A nuclear rotor with a frozen quasiparticle at spin 21/2: bounds from sums of squares

A rigid core with rotational constants a_k = 1, 4, 4 carries a fixed angular momentum j = (0, 0, 11/2). Its energy is Σ a_k (S_k − j_k)², less the constant 121. On the 22 states of S = 21/2, with [S_x, S_y] = iS_z,
H = S_x² + 4 S_y² + 4 S_z² − 44 S_z.
Bound the lowest eigenvalue E.

Bounds are rounded outwards (lower ones down, upper ones up). Gaps and percentages come from the printed numbers, unless stated otherwise.

A coherent state along the unit vector n has ⟨S_x²⟩ = 105 n_x² + 5.25, so ⟨H⟩ = 105 n_x² + 420 n_y² + 420 n_z² − 462 n_z + 47.25. At n = (0.68, 0, √0.5376), E ≤ −17.14. At the unrounded minimum the curvatures of ⟨H⟩/S are 27.73 and 60.00, so harmonic fluctuations would lower its −17.150 by (√60.00 − √27.73)²/4, to −18.688 (uncertified). With m the projection on the unrounded best n, the states m = 19/2 and 17/2 lie 43.9 and 86.6 above m = 21/2, and |⟨21/2|H|17/2⟩| ≈ 11.7. Mixing m ≥ 17/2 gives E ≤ −18.735, m ≥ 13/2 gives E ≤ −19.013, m ≥ 5/2 gives E ≤ −19.179 and m ≥ −11/2 gives E ≤ −19.808.

Berezin–Lieb. H is an integral over coherent-state projectors, which resolve the identity, of a function found by S_x → 11.5 n_x and S_x² → 11.5·12 n_x² − 5.75. So E is at least that function's minimum on the sphere. The function is 138 n_x² + 552 n_y² + 552 n_z² − 506 n_z − 51.75. Adding −138 (n² − 1) and completing squares, E ≥ −51.75 + 138 − 253²/414 ≥ −68.37.

Real squares. Adding −1 times the Casimir S_x² + S_y² + S_z² = 120.75 gives H − 120.75 = 3 S_y² + 3 S_z² − 44 S_z. Completing each square, E ≥ 120.75 − 22²/3 ≥ −40.59. Equality would need the sharp values S_y = 0 and S_z ≈ 7.33, against ΔS_x ΔS_y ≥ |⟨S_z⟩|/2 ≈ 3.665.

Complex squares are positive too, and bring in the commutators:
A = 0.01 S_x + 0.17 iS_y, A†A = 0.0001 S_x² + 0.0289 S_y² − 0.0017 S_z,
B = 3.01 S_z − 21.915, B†B = 9.0601 S_z² − 131.9283 S_z + 480.267225.
With −0.99 times the Casimir,
H − 119.5425 = 0.01 S_x² + 3.01 S_y² + 3.01 S_z² − 44 S_z = A†A/0.01 + B†B/3.01 + r S_y² − 21.915²/3.01,
where r = 3.01 − 0.17²/0.01 ≈ 0.12 > 0. So E ≥ 119.5425 − 21.915²/3.01 ≥ −40.02.

Diagonalization gives E ≤ −20.12175, which is about 2.97 below the best coherent state's −17.150. Gaps are shares of that 2.97. The ground state's unrounded moments give ⟨A†A/0.01⟩ ≈ 5.7, ⟨B†B/3.01⟩ ≈ 14 and ⟨r S_y²⟩ ≈ 0.27. The harmonic estimate is too high by 48%. The best sums of squares of polynomials of degree d in the spin give these bounds, beside the (uncertified) moments of their dual solutions. Each row has its own certificate, which isn't printed, so d = 1 can beat the rounded squares above.
d | operators | E ≥ | gap | ⟨S_x²⟩ | ⟨S_y²⟩ | ⟨S_z²⟩ | ⟨S_z⟩ | time
1 | 4 | −39.98649 | 669% | 67.48 | 0.20 | 53.07 | 7.28 | 20 ms
2 | 9 | −20.69304 | 19% | 48.50 | 2.17 | 70.08 | 8.14 | 50 ms
3 | 16 | −20.14667 | 0.84% | 47.66 | 2.30 | 70.79 | 8.19 | 0.2 s
4 | 25 | −20.12179 | 0.0013% | 47.53 | 2.29 | 70.93 | 8.19 | 0.4 s
exact | – | −20.12176 | – | 47.53 | 2.29 | 70.93 | 8.19 | –

For other spins, with the linear terms multiplied by S/10.5, the energy, that scale and each method's gap are below. The row S = 21/2 uses the figures above, and the others unrounded ones.
S | E ≤ | scale | Berezin–Lieb | real squares | d = 1 | d = 2
5/2 | 3.29 | 1.54 | 849% | 239% | 215% | 0.024%
5 | 1.54 | 2.82 | 828% | 288% | 271% | 1.1%
21/2 | −20.12 | 2.97 | 1625% | 689% | 669% | 19%
21 | −139.25 | 3.19 | 3004% | 1383% | 1363% | 39%
42 | −686.03 | 5.60 | 3366% | 1594% | 1581% | 21%